A three-state model of the dipole moment μ_z of nitrite, bounded by hand

Nitrite, NO₂⁻, lies in the yz plane, with z pointing from N along the bisector of its two equal bonds. It has N–O = 1.26 Å and ∠ONO = 116°. Take the Coulomb Hamiltonian Ĥ of 18 electrons (6 more are frozen) in 11 orbitals: 3a₁² 2b₂² 4a₁² 5a₁² 3b₂² 1b₁² 4b₂² 1a₂² 6a₁² of Hartree–Fock (RHF) in aug-cc-pVDZ, and the lowest 2 of the 3 virtual combinations closest to the STO-3G space. A is the dipole moment μ_z, Σqz over all charges q, about the centre of nuclear charge (in D).

Keep only the RHF determinant Φ and the normalized parts 1a₂² → 2b₁² of ĤΦ and 1b₁ → 2b₁ of AΦ. In that order, rounding defines a finite model. With rows separated by semicolons, the energy above Φ's, in 0.01 Eh, is
H = [0, 12, 0; 12, 77, 18; 0, 18, 57],
and A = −0.672 + 0.1B, with
B = [0, 0, 22; 0, 35, 0; 22, 0, 7].
Enclose ⟨B⟩ in the lowest eigenvector ψ of H, whose eigenvalue is E₀. Bounds are rounded outwards.

The bounds on s² and 2sΔ, and the second proof's energy U, are rounded up before they are used. Widths and the percentage come from the printed numbers.

Without its first row and column, H has Gershgorin discs that start at 77 − 18 = 59 and 57 − 18 = 39. By interlacing, its second eigenvalue is at least β = 39. The discs of B give −22 ≤ B ≤ 35. A trial vector with mean energy U and variance σ² is within an angle of ψ whose sine s obeys s² ≤ σ²/(σ² + (β − U)²). If B has mean b and variance Δ² in it, splitting ψ along and across it gives b − 2sΔ − s²(b + 22) ≤ ⟨B⟩ ≤ b + 2sΔ + s²(35 − b).

Φ itself has U = b = 0, σ² = 12² = 144 and Δ² = 22² = 484. So s² ≤ 144/(144 + 39²) ≈ 0.0865, 2sΔ ≤ 13.0, and ⟨B⟩ lies in [−15, 17].

First-order perturbation theory gives (1, −12/77, 0/57), and 20 times that rounds to v = (20, −3, 0). Then v·v = 409, Hv = (−36, 9, −54) and Bv = (0, −105, 440), so U = −747/409 ≈ −1.82641, σ² = 4293/409 − U² ≈ 7.1606, b = 315/409 ≈ 0.770 and Δ² = 204625/409 − b² ≈ 499.7. So s² ≤ 7.1606/(7.1606 + 40.826²) ≈ 0.00428, 2sΔ ≤ 2.93, and ⟨B⟩ lies in [−2.3, 3.9].

Correcting each entry but the first by its residual over H_ii − U gives (20, −3 − 3.5/78.8, 54/58.8), and 5 times that rounds to v = (100, −15, 5). Then v·v = 10250, Hv = (−180, 135, 15) and Bv = (110, −525, 2235), so U = −19950/10250 ≈ −1.94634, σ² = 50850/10250 − U² ≈ 1.1727, b = 30050/10250 ≈ 2.932 and Δ² = 5282950/10250 − b² ≈ 506.8. So s² ≤ 1.1727/(1.1727 + 40.946²) ≈ 0.000699, 2sΔ ≤ 1.20, and ⟨B⟩ lies in [1.7, 4.2].

Correcting each entry but the first by its residual over H_ii − U gives (100, −15 − 105.8/78.9, 5 − 24.7/58.9), and 5 times that rounds to v = (500, −82, 23). Then v·v = 257253, Hv = (−984, 100, −165) and Bv = (506, −2870, 11161), so U = −503995/257253 ≈ −1.9591414, σ² = 1005481/257253 − U² ≈ 0.070295, b = 745043/257253 ≈ 2.896 and Δ² = 133060857/257253 − b² ≈ 508.8. So s² ≤ 0.070295/(0.070295 + 40.959²) ≈ 4.19×10⁻⁵, 2sΔ ≤ 0.293, and ⟨B⟩ lies in [2.60, 3.20].

A second proof needs no gap. If H + λB − L is positive, its mean in ψ gives λ⟨B⟩ ≥ L − E₀ ≥ L − U, with U = −1.9591 from the last v. Each L is just under the lowest eigenvalue of H + λB, found numerically, at the best of 12 round λ of each sign. For λ = 0.01 and L = −1.9306 that matrix is [1.9306, 12, 0.22; 12, 79.2806, 18; 0.22, 18, 59.0006]. Eliminating from the last row up, exactly but shown rounded, leaves [1.92978, 11.93288; 11.93288, 73.78913], and finally 1.92978 − 11.93288²/73.78913 ≈ 4×10⁻⁵. All pivots are positive, so ⟨B⟩ ≥ (−1.9306 + 1.9591)/0.01 = 2.85.

For λ = −0.01 and L = −1.9918 that matrix is [1.9918, 12, −0.22; 12, 78.6418, 18; −0.22, 18, 58.9218]. Eliminating from the last row up, exactly but shown rounded, leaves [1.99098, 12.06721; 12.06721, 73.14299], and finally 1.99098 − 12.06721²/73.14299 ≈ 0.0001. All pivots are positive, so ⟨B⟩ ≤ (−1.9918 + 1.9591)/(−0.01) = 3.27.

The second proof's interval is 1.4 times narrower than the first proof's best. Together they put ⟨B⟩ in [2.85, 3.2], and this model's ⟨A⟩ in [−0.387, −0.352] D. Diagonalization (uncertified) gives E₀ = −1.9601, a second eigenvalue of 47.2 against β = 39, and ⟨B⟩ = 3.056, of whose size the width is 11%. With all ¹A₁ states of these orbitals, ⟨A⟩ would be −0.37; the bounds cover neither the truncation nor the rounding.